What does it cost to align the spins of La¹⁰⁺?

La¹⁰⁺ (silver-like lanthanum) has 47 electrons and a fixed nucleus, with H = Σᵢ(−½∇ᵢ² − 57/rᵢ) + W (continuum, nonrelativistic, atomic units), where W sums 1/rᵢⱼ over 1081 pairs. Bound the lowest energy E(S) at total spin S = 1/2, 7/2, 15/2, 21/2, 29/2, 35/2, 37/2, 45/2 and 47/2, and compare it with the ground state's, E₀.

Bounds, including those on the percentage cost of full polarization, are rounded outwards (lower ones down, upper ones up). Gaps and percentages come from the printed numbers.

The Hartree–Fock determinant [Kr] 4d¹⁰ 5s ²S gives E₀ ≤ −8196. A multiplet of spin S or more has a component with 47/2 + S electrons up and 47/2 − S down, which fill levels separately. Without W, shell n holds n² of each at −1624.5/n²:

S | up, by shell | down, by shell | Σ 1/(2n²) | E(S) ≥
1/2 | 1 + 4 + 9 + 10 | 1 + 4 + 9 + 9 | 115/32 | −11677
7/2 | 1 + 4 + 9 + 13 | 1 + 4 + 9 + 6 | 115/32 | −11677
15/2 | 1 + 4 + 9 + 16 + 1 | 1 + 4 + 9 + 2 | 1433/400 | −11640
21/2 | 1 + 4 + 9 + 16 + 4 | 1 + 4 + 8 | 793/225 | −11451
29/2 | 1 + 4 + 9 + 16 + 8 | 1 + 4 + 4 | 761/225 | −10989
35/2 | 1 + 4 + 9 + 16 + 11 | 1 + 4 + 1 | 737/225 | −10643
37/2 | 1 + 4 + 9 + 16 + 12 | 1 + 4 | 81/25 | −10527
45/2 | 1 + 4 + 9 + 16 + 16 | 1 | 141/50 | −9163
47/2 | 1 + 4 + 9 + 16 + 17 | 0 | 117/50 | −7603

This already excludes S = 47/2 for the ground state. Smearing the 47 electrons to Gaussians of width s lowers their repulsion, and their difference from a screening charge (charges q shaped like exp(−r²/a²)) has a positive Coulomb energy. Dropping that square gives Onsager's inequality W ≥ Σᵢu(rᵢ) − D, with u(r) = maxₛ[Σq erf(r/√(a² + s²))/r − 1/(√(2π)s)] and D = ΣΣqq′/√(π(a² + a′²)). That leaves independent electrons, whose lowest levels we add up. In −½∇² − 57/r + u with no condition on the spin, (q, a) = (1.7, 0.026), (6.3, 0.077), (17.1, 0.21), (21.6, 0.62) gives D ≤ 2902.12 and, per electron, the lower bounds 1s² −1380.72, 2s² −221.55, 2p⁶ −210.81, 3s² −52.88, 3p⁶ −48.07, 3d¹⁰ −38.83, 4s² −15.46, 4p⁶ −13.61, 4d¹⁰ −10.28, 5s −6.48, so E₀ ≥ −5473.74 − 2902.12 ≥ −8376.

Refitting the screening for each S, and taking a determinant of that spin, brackets each excitation energy:

S | determinant | E(S) ≤ | E(S) ≥ | E(S) − E₀
1/2 | [Kr] 4d¹⁰ 5s | −8196 | −8376 | 0 to 180
7/2 | [Kr] 4d⁷ 4f³ 5s | −8185 | −8364 | 0 to 191
15/2 | [Ar] 3d¹⁰ 4s² 4p⁴ 4d⁵ 4f⁷ 5s | −8165 | −8341 | 0 to 211
21/2 | [Ar] 3d⁹ 4s 4p³ 4d⁵ 4f⁷ 5s 5p³ | −8117 | −8288 | 0 to 259
29/2 | [Ar] 3d⁵ 4s 4p³ 4d⁵ 4f⁷ 5s 5p³ 5d⁴ | −7969 | −8127 | 69 to 407
35/2 | [Ne] 3s² 3p³ 3d⁵ 4s 4p³ 4d⁵ 4f⁷ 5s 5p³ 5d⁵ 5f² | −7817 | −7963 | 233 to 559
37/2 | [Ne] 3s 3p³ 3d⁵ 4s 4p³ 4d⁵ 4f⁷ 5s 5p³ 5d⁵ 5f³ | −7759 | −7901 | 295 to 617
45/2 | 1s² 2s 2p³ 3s 3p³ 3d⁵ 4s 4p³ 4d⁵ 4f⁷ 5s 5p³ 5d⁵ 5f⁷ | −6823 | −6930 | 1266 to 1553
47/2 | 1s 2s 2p³ 3s 3p³ 3d⁵ 4s 4p³ 4d⁵ 4f⁷ 5s 5p³ 5d⁵ 5f⁷ 6s | −5395 | −5481 | 2715 to 2981

Here are the certificates for four of these rows. For S = 21/2, (q, a) = (2, 0.028), (7.1, 0.085), (18, 0.24), (19.2, 0.71) and D ≤ 2749.27 (the unrounded sum of self-energies near 57.0, 237, 539, 207 and cross terms near 179, 168, 61.0, 566, 215, 520). For S = 29/2, (q, a) = (2.4, 0.03), (8.2, 0.094), (17.5, 0.29), (18.4, 0.84) and D ≤ 2532.39 (the unrounded sum of self-energies near 76.6, 285, 421, 161 and cross terms near 225, 163, 59.3, 531, 201, 409). For S = 37/2, (q, a) = (2.4, 0.031), (9.1, 0.1), (16.7, 0.34), (18.5, 0.95) and D ≤ 2324.24 (the unrounded sum of self-energies near 74.1, 330, 327, 144 and cross terms near 235, 132, 52.7, 484, 199, 345). For S = 47/2, (q, a) = (2, 0.045), (6.5, 0.13), (17.1, 0.35), (21.1, 0.96) and D ≤ 1843.08 (the unrounded sum of self-energies near 35.5, 130, 333, 185 and cross terms near 107, 109, 49.5, 336, 160, 398). Lower bounds on the filled levels:

subshell | S = 21/2 | S = 29/2 | S = 37/2 | S = 47/2
1s | 1↑ 1↓ −1386.97 | 1↑ 1↓ −1395.33 | 1↑ 1↓ −1407.00 | 1↑ −1465.93
2s | 1↑ 1↓ −226.97 | 1↑ 1↓ −235.64 | 1↑ 1↓ −244.25 | 1↑ −273.32
2p | 3↑ 3↓ −216.44 | 3↑ 3↓ −225.22 | 3↑ 3↓ −234.24 | 3↑ −267.81
3s | 1↑ 1↓ −56.30 | 1↑ 1↓ −61.88 | 1↑ −67.49 | 1↑ −78.66
3p | 3↑ 3↓ −51.60 | 3↑ 3↓ −57.39 | 3↑ −63.23 | 3↑ −75.52
3d | 5↑ 4↓ −42.68 | 5↑ −49.17 | 5↑ −55.50 | 5↑ −69.27
4s | 1↑ −17.30 | 1↑ −19.62 | 1↑ −22.04 | 1↑ −26.07
4p | 3↑ −15.43 | 3↑ −17.73 | 3↑ −20.17 | 3↑ −24.43
4d | 5↑ −12.04 | 5↑ −14.34 | 5↑ −16.82 | 5↑ −21.24
4f | 7↑ −7.82 | 7↑ −10.03 | 7↑ −12.65 | 7↑ −16.69
5s | 1↑ −7.16 | 1↑ −7.81 | 1↑ −8.58 | 1↑ −9.86
5p | 3↑ −6.47 | 3↑ −7.06 | 3↑ −7.80 | 3↑ −9.10
5d | empty | 4↑ −5.78 | 5↑ −6.44 | 5↑ −7.67
5f | empty | empty | 3↑ −4.84 | 7↑ −5.75
6s | empty | empty | empty | 1↑ −4.78

So E(21/2) ≥ −5537.94 − 2749.27 ≥ −8288, E(29/2) ≥ −5594.04 − 2532.39 ≥ −8127, E(37/2) ≥ −5576.52 − 2324.24 ≥ −7901 and E(47/2) ≥ −3637.18 − 1843.08 ≥ −5481. As −8127 > −8196, every ground state of La¹⁰⁺ has S ≤ 27/2. S = 21/2 is not excluded: its determinant is 79 above the best one, but its gap is 171. Between neighbouring rows the bounds prove E(29/2) < E(35/2), E(37/2) < E(45/2) and E(45/2) < E(47/2).

Each gap, split by evaluating the steps in the determinant, against its exchange energy X (uncertified):

S | gap | smearing loss | dropped square | the rest | X | gap/X
1/2 | 180 | 78 | 100 | 2 | 190 | 0.95
7/2 | 179 | 78 | 99 | 2 | 190 | 0.94
15/2 | 176 | 76 | 98 | 2 | 191 | 0.92
21/2 | 171 | 74 | 95 | 2 | 189 | 0.90
29/2 | 158 | 67 | 88 | 3 | 183 | 0.86
35/2 | 146 | 62 | 83 | 1 | 180 | 0.81
37/2 | 142 | 60 | 80 | 2 | 180 | 0.79
45/2 | 107 | 43 | 61 | 3 | 165 | 0.65
47/2 | 86 | 31 | 53 | 2 | 151 | 0.57

From S = 1/2 to 47/2 the antiparallel pairs, which no Fermi hole keeps apart, go from 552 to 0, and the smearing loss from 41% to 21% of X. Full polarization costs between 33.1% and 35.6% of the total binding energy.